Three qubits on a chain with ZZ coupling, and one mode with transverse coupling

With Pauli matrices X, Y, Z and an untruncated oscillator a, in units of a's quantum,
H = 0.5(Z₁ + Z₂ + Z₃) − 0.5(Z₁Z₂ + Z₂Z₃) + a†a + 0.6(X₁ − X₂ + X₃)(a + a†).
Bound the ground energy E from below, by sums of squares and by constraints on the ground state's moments.

Bounds are rounded outwards (lower ones down, upper ones up). Gaps and percentages come from the printed numbers, unless stated otherwise.

H is real and commutes with Z₁Z₂Z₃(−1)^(a†a) and the relabelling (3 → 1, 1 → 3). A Ritz state with up to 20 quanta gives E ≤ −3.59281, which is S ≈ 1.09 below the uncoupled level at −2.500. Dropping the square A†A with A = 0.6(X₁ − X₂ + X₃) + a leaves −1.08 + 0.5(Z₁ + Z₂ + Z₃) + 0.72(X₁X₂ − X₁X₃ + X₂X₃) − 0.5(Z₁Z₂ + Z₂Z₃), so E ≥ −4.2079, a gap of 0.56 S.

Any other squares A†A may be dropped too, if what remains acts on the qubits alone. Letting A combine a, a† and qubit operators of the same symmetry gives −3.6930, closing 84% of that gap. Further terms in A, the best pair first, with the runners-up in brackets:
X₁X₃a and X₁X₃a†: −3.6085, 97% closed (in their place, the pair with Z₁Z₃a would reach about −3.6442 and that with Z₁Z₂Z₃a −3.6609).
(X₁X₂a + X₂X₃a) and (X₁X₂a† + X₂X₃a†): −3.6058, 98% closed (in their place, the pair with (Y₁Y₂Z₃a + Z₁Y₂Y₃a) would reach about −3.6072 and that with Y₁Z₂Y₃a −3.6074).

Pruned and rounded, such a certificate is H = R + Σ Qᵢⱼvᵢ†vⱼ, with Q positive semidefinite and given by its lower triangle:
v = (X₁ + X₃, X₂, i(Z₁Y₂ + Y₂Z₃), X₁Z₃ + Z₁X₃, X₁X₂X₃, a, a†, X₁X₃a, X₁X₃a†),
Q = [0.391; −0.362, 0.793; −0.071, 0.22, 0.066; 0.161, −0.063, 0, 0.084; 0.05, −0.201, −0.061, −0.009, 0.06; 0.3, −0.369, −0.085, 0.107, 0.069, 0.25; −0.114, −0.208, −0.085, −0.107, 0.092, −0.025, 0.25; 0.3, −0.369, −0.085, 0.107, 0.069, 0.249, −0.025, 0.25; 0.114, 0.208, 0.085, 0.107, −0.092, 0.025, −0.249, 0.025, 0.25].
Expanding reproduces H's terms with oscillators, for example:
X₁a: 0.3 − 0.114 + 0.3 + 0.114 = 0.6
X₂a: −0.369 − 0.208 + 0.069 − 0.092 = −0.6
a†a: 0.25 + 0.25 + 0.25 + 0.25 = 1
iY₁a: 0.107 − 0.107 = 0
iZ₁Y₂a: 0.085 − 0.085 = 0
X₁Z₃a: 0.107 − 0.107 = 0
X₁X₂X₃a: −0.369 + 0.208 + 0.069 + 0.092 = 0
X₁Y₂Y₃a: −0.085 + 0.085 = 0
a²: −0.025 + 0.025 = 0
X₁X₃a²: 0.025 − 0.025 = 0
What remains is R = −2.435 + 0.178(Z₁ + Z₃) + 0.5Z₂ + 0.624(X₁X₂ + X₂X₃) + 0.142(Y₁Y₂ + Y₂Y₃) − 0.06(Z₁Z₂ + Z₂Z₃) + 0.118X₁X₃ − 0.168Y₁Y₃ − 0.132Z₁Z₃ + 0.126(X₁X₂Z₃ + Z₁X₂X₃), whose lowest eigenvalue gives E ≥ −3.696. This short version closes 83% of the first gap.

Allowing every A that is linear in the oscillator is the same as minimizing ⟨H⟩ over moments of degree 2 with all ⟨A†A⟩ ≥ 0, and gives −3.5980. An eigenstate also has ⟨[H, O]⟩ = 0, which that optimum violates. Of the most violated cases, these four gain most, with shares from unrounded bounds:
[H, X₁X₂X₃a] = −0.6(X₁X₂ − X₁X₃ + X₂X₃) − X₁X₂X₃a + i(X₁X₂Y₃a + X₁Y₂X₃a + Y₁X₂X₃a) has the mean 0.016. Imposed alone, it closes 2.5% of what is left.
[H, X₁Z₂Z₃a] = −0.6Z₂Z₃ + 0.6i(X₁Y₂Z₃ − X₁Z₂Y₃) − iY₁Z₃a − X₁Z₂Z₃a + iY₁Z₂Z₃a + 1.2i(X₁Y₂Z₃a² + X₁Y₂Z₃a†a − X₁Z₂Y₃a² − X₁Z₂Y₃a†a) has the mean 0.016. Imposed alone, it closes under 1% of what is left.
[H, X₁a] = −0.6 + 0.6(X₁X₂ − X₁X₃) − X₁a + iY₁a − iY₁Z₂a has the mean 0.0064. Imposed alone, it closes under 1% of what is left.
[H, X₁X₃a²] = −1.2(X₁a + X₃a) + 1.2X₁X₂X₃a − 2X₁X₃a² + i(X₁Y₃a² + Y₁X₃a²) − i(X₁Z₂Y₃a² + Y₁Z₂X₃a²) has the mean −0.028. Imposed alone, it closes under 1% of what is left.
A ground state has ⟨O†[H, O]⟩ ≥ 0 as well, since O cannot lower its energy. One case limits the fourth moment:
O = a²: ⟨1.2(X₁a†²a − X₂a†²a + X₃a†²a) + 2a†²a²⟩ ≤ 0.

In the table O runs over the products whose commutator fits the degree, and ⟨Oᵢ†[H, Oⱼ]⟩ is a positive matrix. A row keeps the bound from a subset of its constraints if that came out higher.
constraints | moments | lower bound | gap/S | time
degree 2: squares | 67 | −3.5980 | 0.0048 | 20 ms
and [H, O] | 67 | −3.5940 | 0.0011 | 30 ms
and O†[H, O] | 67 | −3.5940* | 0.0011 | 0.2 s
degree 4: squares alone | 161 | −3.5980 | 0.0048 | 0.2 s
and O†[H, O] for O = a² | 161 | −3.5969 | 0.0038 | 90 ms
and [H, O] | 161 | −3.59312 | 2.8e-4 | 0.1 s
and O†[H, O] | 161 | −3.59312* | 2.8e-4 | 2 s
*Proved, but the solver was too inaccurate to tell whether these constraints give more.
Squares of degree 4 alone gain nothing, as their quartic terms cannot cancel. The solver's residuals are bounded with the ground state's ‖aᵏψ‖ ≤ 1.8ᵏ, which follows from taking those powers for O.

With ⟨H⟩ held below the Ritz bound, the sixth row encloses these moments of the equal mixture of ground states:
moment | first row's optimum (uncertified) | proved
⟨Z₁⟩ | −0.377 | [−0.383, −0.374]
⟨Z₂⟩ | −0.421 | [−0.430, −0.422]
⟨Z₁Z₂⟩ | 0.273 | [0.272, 0.280]
⟨X₁a⟩ | −1.492 | [−1.49, −1.47]
⟨X₂a⟩ | 1.452 | [1.43, 1.45]
⟨a²⟩ | 2.661 | [2.62, 2.66]
⟨a†a⟩ | 2.585 | [2.52, 2.58]